The spinless Salpeter equation for two quarks of mass 0.25 GeV in a Coulomb-plus-square-root potential

In the continuum in three dimensions (ħ = c = 1, r in GeV⁻¹), H = 2√(p² + 0.0625) + V(r), with V = −0.2/r + 0.7√r. Bound the lowest level E for ℓ = 0, 1 and 3. Gaps are relative to the kinetic energy, without the rest mass.

Bounds are rounded outwards (lower ones down, upper ones up). Gaps and other percentages come from the printed numbers.

Two local substitutes for the root give lower bounds. One is Herbst's inequality, which in the sector ℓ is |p| ≥ C/r with C = 2Γ(ℓ/2 + 1)²/Γ(ℓ/2 + ½)². It's applied after √(p² + 0.0625) ≥ s|p| + 0.25√(1 − s²) for any s in [0, 1]. The other uses that the square root is operator monotone: for any φ(r), 0.0625 + p² ≥ M = 0.0625 + φ′ + (2ℓ + 2)φ/r − φ², so H ≥ V + 2√M if M ≥ 0. From above, the root lies below each tangent (0.0625 + p² + μ²)/(2μ), which gives a Schrödinger operator, and Ritz's method can take it exactly in momentum space. All bounds are proved in interval arithmetic. Brackets show the gap to the best bound on the other side.

For ℓ = 0, where the kinetic energy is about 0.475 (uncertified):
- With C = 2/π and s = 0.82, V + 1.64C/r ≥ 1.408, with its minimum at r ≈ 1.8, and the mass adds about 0.2862, so E ≥ 1.694 (80%).
- φ = 0.5/r gives M = 0.25/r² + 0.0625 and E ≥ 1.556 (109%), tightest at r ≈ 1.4.
- φ = 0.17/r + 0.195r e^(−0.2r) gives M = 0.1411/r² + 0.0625 + 0.5187e^(−0.2r) − 0.039r e^(−0.2r) − 0.038025r²e^(−0.4r) and E ≥ 2.009 (13%), tightest at r ≈ 1.1 and 5.2.
- φ = 0.04/r + 0.11r e^(−0.2r) + 0.1975r/(0.5 + r) gives M = 0.0384/r² + 0.0625 + 0.3212e^(−0.2r) − 0.022r e^(−0.2r) + 0.5767/(0.5 + r) − 0.0121r²e^(−0.4r) − 0.04345r²e^(−0.2r)/(0.5 + r) − 0.1975r/(0.5 + r)² − 0.03900625r²/(0.5 + r)² and E ≥ 2.040 (6.9%), tightest at r ≈ 0.90 and 3.5.
- The best φ solves a Klein–Gordon problem: a validated node count shows 0.0625 + p² ≥ max(2.045 − V, 0)²/4, so E ≥ 2.045 (5.9%).
- The nonrelativistic tangent μ = 0.25 adds 0.5 to the level of p²/0.25 + V, at most 1.7597, so E ≤ 2.260 (45%).
- The tangent μ = 0.48 adds about 0.6102 to the level of p²/0.48 + V, at most 1.5190, so E ≤ 2.130 (18%).
- The radial function e^(−0.48r) has ⟨V⟩ ≈ 1.0912 and ⟨p²⟩ = 0.2304, so Jensen's inequality would put its kinetic term below 1.0825. Its momentum density, ∝ p²/(p² + 0.2304)⁴, gives about 0.9852, so E ≤ 2.077 (6.7%).
- Polynomials of 4, 6 and 8 terms times e^(−0.8r) give E ≤ 2.07306, 2.07293 and 2.07292 (1 s).
So 2.045 ≤ E ≤ 2.07292, a gap of 5.9%. The last Ritz step gained under 0.1% of that.

For ℓ = 1, where the kinetic energy is about 0.562 (uncertified):
- With C = π/2 and s = 0.87, V + 1.74C/r ≥ 2.031, with its minimum at r ≈ 3.7, and the mass adds about 0.2465, so E ≥ 2.277 (44%).
- φ = 1.5/r gives M = 2.25/r² + 0.0625 and E ≥ 2.244 (50%), tightest at r ≈ 3.6.
- φ = 0.5/r + 0.106r e^(−0.1r) gives M = 1.25/r² + 0.0625 + 0.424e^(−0.1r) − 0.0106r e^(−0.1r) − 0.011236r²e^(−0.2r) and E ≥ 2.465 (11%), tightest at r ≈ 3.2.
- φ = 0.2/r + 0.096r e^(−0.1r) + 0.059r e^(−0.2r) gives M = 0.56/r² + 0.0625 + 0.4416e^(−0.1r) − 0.0096r e^(−0.1r) + 0.2714e^(−0.2r) − 0.0118r e^(−0.2r) − 0.009216r²e^(−0.2r) − 0.011328r²e^(−0.3r) − 0.003481r²e^(−0.4r) and E ≥ 2.506 (3.2%), tightest at r ≈ 2.6 and 6.7.
- The best φ gives E ≥ 2.512 (2.2%).
- The nonrelativistic tangent μ = 0.25 adds 0.5 to the level of p²/0.25 + V, at most 2.2488, so E ≤ 2.749 (42%).
- The tangent μ = 0.53 adds about 0.6479 to the level of p²/0.53 + V, at most 1.9185, so E ≤ 2.567 (9.8%).
- The radial function r e^(−0.51r) has ⟨V⟩ ≈ 1.4606 and ⟨p²⟩ = 0.2601, so Jensen's inequality would put its kinetic term below 1.1360. Its momentum density, ∝ p⁴/(p² + 0.2601)⁶, gives about 1.0680, so E ≤ 2.529 (3.0%).
- Polynomials of 4, 6 and 8 terms times r e^(−0.8r) give E ≤ 2.52425, 2.52417 and 2.52417 (1.2 s).
So 2.512 ≤ E ≤ 2.52417, a gap of 2.2%. The last Ritz step gained under 0.1% of that.

For ℓ = 3, where the kinetic energy is about 0.709 (uncertified):
- With C = 9π/8 and s = 0.91, V + 1.82C/r ≥ 2.7419, with its minimum at r ≈ 6.8, and the mass adds about 0.2073, so E ≥ 2.949 (22%).
- φ = 3/r gives M = 12/r² + 0.0625 and E ≥ 2.930 (25%), tightest at r ≈ 6.7.
- φ = 0.14/r + 0.14r e^(−0.1r) gives M = 0.9604/r² + 0.0625 + 1.2208e^(−0.1r) − 0.014r e^(−0.1r) − 0.0196r²e^(−0.2r) and E ≥ 3.090 (2.2%), tightest at r ≈ 2.8 and 8.2.
- φ = 0.31/r + 0.0893r e^(−0.1r) + 0.03224r e^(−0.05r) gives M = 2.0739/r² + 0.0625 + 0.2701712e^(−0.05r) − 0.001612r e^(−0.05r) + 0.748334e^(−0.1r) − 0.00893r e^(−0.1r) − 0.0010394176r²e^(−0.1r) − 0.005758064r²e^(−0.15r) − 0.00797449r²e^(−0.2r) and E ≥ 3.0990 (0.96%), tightest at r ≈ 4.8 and 9.2.
- The best φ gives E ≥ 3.1009 (0.69%).
- The nonrelativistic tangent μ = 0.25 adds 0.5 to the level of p²/0.25 + V, at most 2.91171, so E ≤ 3.4118 (44%).
- The tangent μ = 0.61 adds about 0.71246 to the level of p²/0.61 + V, at most 2.42467, so E ≤ 3.1372 (5.1%).
- The radial function r³ e^(−0.58r) has ⟨V⟩ ≈ 1.89392 and ⟨p²⟩ = 0.3364, so Jensen's inequality would put its kinetic term below 1.26318. Its momentum density, ∝ p⁸/(p² + 0.3364)¹⁰, gives about 1.21547, so E ≤ 3.1094 (1.2%).
- Polynomials of 4, 6 and 8 terms times r³ e^(−0.8r) give E ≤ 3.105818, 3.105795 and 3.105795 (1.5 s).
So 3.1009 ≤ E ≤ 3.105795, a gap of 0.69%. The last Ritz step gained under 0.1% of that.

The step from ℓ = 0 to ℓ = 1 is therefore between 0.439 and 0.480 GeV.